A ladder of bounds on the lowest ¹Σ⁺, ³Σ⁺ and ³Π levels of LiHe₂H⁶⁺ (line, R = 1.25 bohr)

Two electrons move in the continuum around fixed nuclei: Li, He(1), H and He(2) lie on a line in that order, with spacing R, where R = 1.25. In atomic units Ĥ = h₁ + h₂ + 1/r₁₂, with h = −∇²/2 − 3/r_Li − 2/r_He(1) − 1/r_H − 2/r_He(2). Energies omit the nuclear repulsion, 2·2/1.25 + 6/1.25 + 3/2.5 + 4/2.5 + 6/3.75 = 12.4. The point group is C∞v, of whose rotations about the z axis only multiples of 45° are used to sort the states. In each of the sectors ¹Σ⁺ (totally symmetric), ³Σ⁺ and ³Π (transforming like x), the levels are E₀ ≤ E₁ ≤ …, with each multiplet counted once. Enclose E₀.

Bounds are rounded outwards (lower ones and ρ down, upper ones up). Percentage gaps come from the printed numbers.

The simplest bound unites the centres. With the hydrogen-like g_A = −∇²/2 − 8/r_A, h = (3/8)g_Li + (1/4)g_He(1) + (1/8)g_H + (1/4)g_He(2), so dropping the repulsion and filling each g's shells gives at least −64 for singlets (1s²) and −40 for triplets (1s 2s). The states of h below −2.11 are counted by the eigenvalues above 1 of its Birman–Schwinger kernel. Expanding that in 1540 Sturmians, with a bound on the rest, shows that eigenvalue number 16 is at most 0.965, so there are only 15: 7×σ + 3×π + δ. Gaussian orbitals |i⟩ approximate those, and 3×π + 5×σ + δ more allow for correlation. Bounds on their residuals prove h ≥ Σ eᵢ|i⟩⟨i| − 2.11(1 − P), where P projects on all 28. These are the main ones used below, with their radius about the centre of charge, their mean inverse distance from each kind of centre (which shows where they sit) and their e:

orbital | √⟨r²⟩ | ⟨1/r_Li⟩ | ⟨1/r_He(1)⟩ | ⟨1/r_H⟩ | ⟨1/r_He(2)⟩ | e
1σ | 1.52 | 2.75 | 1.00 | 0.44 | 0.28 | −7.172
2σ | 1.00 | 1.08 | 1.97 | 0.86 | 0.42 | −5.590
3σ | 1.97 | 0.37 | 0.60 | 1.07 | 1.69 | −4.582
1π | 1.61 | 0.78 | 0.84 | 0.54 | 0.34 | −3.523
4σ | 1.8 | 0.55 | 0.82 | 1.15 | 1.09 | −3.479
2π | 2.0 | 0.55 | 0.57 | 0.65 | 0.51 | −2.803
3π | 2.5 | 0.48 | 0.53 | 0.51 | 0.52 | −2.220

¹Σ⁺ has 12·13/2 (σ⊗σ) + 6·7/2 (π⊗π) + 2·3/2 (δ⊗δ) = 102 configurations. ³Σ⁺ has 12·11/2 (σ⊗σ) + 6·5/2 (π⊗π) + 2·1/2 (δ⊗δ) = 82 configurations. ³Π has 12·6 (σ⊗π) + 6·2 (π⊗δ) = 84 configurations. Without repulsion a configuration has its bare energy, the sum of its e. A state with an electron outside P is only known to lie above −7.172 − 2.11 = −9.282, a ceiling on every bound from these orbitals. Bazley's projection restores part of the repulsion: by Cauchy–Schwarz, 1/r₁₂ is at least the operator that is (Q r₁₂ Q)⁻¹ on a set Q of configurations and 0 elsewhere, so that replacement lowers every level.

Alone in Q, a configuration is lifted by 1/⟨r₁₂⟩, which is less than its true ⟨1/r₁₂⟩, while the others stay at their bare energies. The lowest few are:

sector | configuration | bare | ⟨r₁₂⟩ | bare + 1/⟨r₁₂⟩ | ⟨1/r₁₂⟩
¹Σ⁺ | (1σ)² | −7.172 − 7.172 = −14.344 | 0.8197 | −13.12 | 1.70
¹Σ⁺ | 1σ 2σ | −7.172 − 5.590 = −12.762 | 1.271 | −11.98 | 1.16
¹Σ⁺ | 1σ 3σ | −7.172 − 4.582 = −11.754 | 3.139 | −11.44 | 0.397
¹Σ⁺ | (2σ)² | −5.590 − 5.590 = −11.180 | 1.175 | −10.33 | 1.22
³Σ⁺ | 1σ 2σ | −7.172 − 5.590 = −12.762 | 1.552 | −12.12 | 0.738
³Σ⁺ | 1σ 3σ | −7.172 − 4.582 = −11.754 | 3.155 | −11.44 | 0.362
³Σ⁺ | 1σ 4σ | −7.172 − 3.479 = −10.651 | 2.579 | −10.26 | 0.502
³Σ⁺ | 2σ 3σ | −5.590 − 4.582 = −10.172 | 2.385 | −9.75 | 0.483
³Π | 1σ 1π | −7.172 − 3.523 = −10.695 | 1.648 | −10.09 | 0.720
³Π | 1σ 2π | −7.172 − 2.803 = −9.975 | 2.461 | −9.57 | 0.516
³Π | 1σ 3π | −7.172 − 2.220 = −9.392 | 2.818 | −9.04 | 0.468
³Π | 2σ 1π | −5.590 − 3.523 = −9.113 | 1.682 | −8.52 | 0.699

With Q made of all configurations of the lowest orbitals (13 s in all), each sector's first two levels are bounded as follows:

orbitals | size of Q in ¹Σ⁺ | E₀ ≥ | E₁ ≥ | size of Q in ³Σ⁺ | E₀ ≥ | E₁ ≥ | size of Q in ³Π | E₀ ≥ | E₁ ≥
1 | 1 | −13.124 | −12.762 | 0 | −12.762 | −11.754 | 0 | −10.695 | −9.975
2 | 3 | −13.090 | −11.876 | 1 | −12.118 | −11.754 | 0 | −10.695 | −9.975
3 | 6 | −13.087 | −11.867 | 3 | −12.109 | −11.420 | 0 | −10.695 | −9.975
5 | 7 | −13.083 | −11.866 | 3 | −12.109 | −11.420 | 3 | −10.089 | −9.975
7 | 16 | −13.060 | −11.842 | 10 | −12.094 | −11.403 | 5 | −10.083 | −9.975
15 | 35 | −13.047 | −11.834 | 24 | −12.087 | −11.401 | 24 | −10.071 | −9.519
21 | 61 | −13.024 | −11.815 | 46 | −12.074 | −11.398 | 50 | −10.051 | −9.506
28 | 102 | −12.960 | −11.769 | 82 | −12.063 | −11.396 | 84 | −10.041 | −9.495

For a normalized ψ of K symmetrized correlated Gaussians, λ = ⟨Ĥ⟩ is an upper bound and r = (Ĥ − λ)ψ is the residual. If λ < ρ ≤ E₁, then (Ĥ − E₀)(Ĥ − ρ) ≥ 0, which gives Temple's E₀ ≥ λ − ‖r‖²/(ρ − λ). Even with half its kinetic energy, h is certified to stay above −14.1. So with T the electrons' kinetic energy and any s > 0, Ĥ + c ≥ (T + s)/2 for c = 28.2 + s/2. Dividing the product by Ĥ + c discounts the residual's short wavelengths, and gives the weighted bound E₀ ≥ λ − μ(ρ + c)/(ρ − λ) for a certified μ ≥ 2⟨r|(T + s)⁻¹|r⟩. Both norms are rounded up far enough to cover the rounding of λ.

¹Σ⁺ has ρ = −11.769, s = 5 and c = 30.7:

K | λ | ‖r‖² | μ | Temple's bound | weighted bound | seconds
4 | −12.657 | 27.1 | 0.331 | −43.2 | −19.714 | 0.1
8 | −12.806 | 19.3 | 0.125 | −31.5 | −15.088 | 0.2
16 | −12.851 | 9.99 | 0.0278 | −22.09 | −13.338 | 0.5
32 | −12.8634 | 5.58 | 0.00564 | −17.97 | −12.9610 | 1.2
64 | −12.8655 | 2.30 | 0.000815 | −14.97 | −12.8796 | 2.7
128 | −12.86585 | 0.970 | 7.30×10⁻⁵ | −13.751 | −12.86711 | 8.9
256 | −12.865881 | 0.349 | 6.98×10⁻⁶ | −13.185 | −12.866002 | 33

In the last row ρ − λ = 1.096881, so the weighted bound subtracts 6.98×10⁻⁶·18.931/1.096881 ≤ 0.000121.

³Σ⁺ has ρ = −11.396, s = 5 and c = 30.7:

K | λ | ‖r‖² | μ | Temple's bound | weighted bound | seconds
4 | −11.870 | 22.2 | 0.226 | −58.8 | −21.075 | 0.09
8 | −11.978 | 14.9 | 0.0907 | −37.6 | −14.987 | 0.2
16 | −12.027 | 10.8 | 0.0404 | −29.2 | −13.263 | 0.5
32 | −12.044 | 5.82 | 0.00931 | −21.03 | −12.322 | 1.2
64 | −12.0483 | 3.04 | 0.00144 | −16.71 | −12.0910 | 3.1
128 | −12.04885 | 1.16 | 0.000167 | −13.83 | −12.05379 | 8.9
256 | −12.048907 | 0.396 | 1.58×10⁻⁵ | −12.656 | −12.049375 | 31

In the last row ρ − λ = 0.652907, so the weighted bound subtracts 1.58×10⁻⁵·19.304/0.652907 ≤ 0.000468.

³Π has ρ = −9.495, s = 10 and c = 33.2 (its Gaussians also reach ³Φ, which Bazley's bound puts above −9.282):

K | λ | ‖r‖² | μ | Temple's bound | weighted bound | seconds
4 | −9.882 | 15.1 | 0.117 | −49.0 | −17.049 | 0.2
8 | −9.972 | 11.0 | 0.0584 | −33.1 | −12.875 | 0.3
16 | −10.015 | 7.35 | 0.0209 | −24.2 | −10.968 | 0.9
32 | −10.026 | 4.13 | 0.00516 | −17.81 | −10.257 | 2.0
64 | −10.0289 | 1.83 | 0.000963 | −13.46 | −10.0717 | 5.1
128 | −10.02938 | 0.845 | 0.000203 | −11.62 | −10.03839 | 15
256 | −10.02946 | 0.556 | 4.66×10⁻⁵ | −11.07 | −10.03153 | 58

In the last row ρ − λ = 0.53446, so the weighted bound subtracts 4.66×10⁻⁵·23.705/0.53446 ≤ 0.00207.

Here are the lower bounds together. In brackets is each one's gap to the best upper bound, relative to the ionization energy (the ion's ground energy, from a separate trial function, less this level's upper bound: −7.169 + 12.865 = 5.696 for ¹Σ⁺, −7.169 + 12.048 = 4.879 for ³Σ⁺, −7.169 + 10.029 = 2.860 for ³Π).

method | ¹Σ⁺ | ³Σ⁺ | ³Π
united centres | −64 (898%) | −40 (573%) | −40 (1048%)
bare | −14.344 (26%) | −12.762 (15%) | −10.695 (23%)
Bazley, one configuration | −13.124 (4.5%) | −12.118 (1.4%) | −10.089 (2.1%)
Bazley, 28 orbitals | −12.960 (1.7%) | −12.063 (0.29%) | −10.041 (0.40%)
Temple | −13.185 (5.6%) | −12.656 (12%) | −11.07 (36%)
weighted | −12.866002 (0.0021%) | −12.049375 (0.0096%) | −10.03153 (0.072%)
E₀ ∈ | [−12.866002, −12.865881] | [−12.049375, −12.048907] | [−10.03153, −10.02946]

³Σ⁺ − ¹Σ⁺ is in [0.816506, 0.817095], and the first row whose bound on ³Σ⁺ proves that order is "bare". ³Π − ¹Σ⁺ is in [2.834351, 2.836542], and the first row whose bound on ³Π proves that order is "bare". Adding 12.4 for the centres puts ¹Σ⁺ above −0.467, at least 6.755 above separated ground-state Li⁺ + He²⁺ + He²⁺ + H⁺ (at most −(3 − 5/16)² ≤ −7.222, by a screened 1s² trial function). Adding 12.4 for the centres puts ³Σ⁺ above 0.350, at least 6.850 above separated ground-state Li²⁺ + He⁺ + He²⁺ + H⁺ (−9/2 − 2 = −6.5). The lowest triplet is ³Σ⁺, as the same methods give ³Π ≥ −10.03153 and at least −9.282 in every other sector. The last trial functions have these means, which are not bounds (Σ runs over the electrons, and equivalent centres are averaged):

state | kinetic energy | r₁₂ | 1/r₁₂ | Σ1/r_Li | Σ1/r_He(1) | Σ1/r_H | Σ1/r_He(2)
¹Σ⁺ | 6.569 | 1.08 | 1.251 | 4.549 | 2.405 | 1.011 | 0.608
³Σ⁺ | 6.967 | 1.73 | 0.672 | 3.723 | 2.784 | 1.395 | 0.779
³Π | 5.454 | 1.96 | 0.603 | 3.383 | 1.774 | 1.044 | 0.673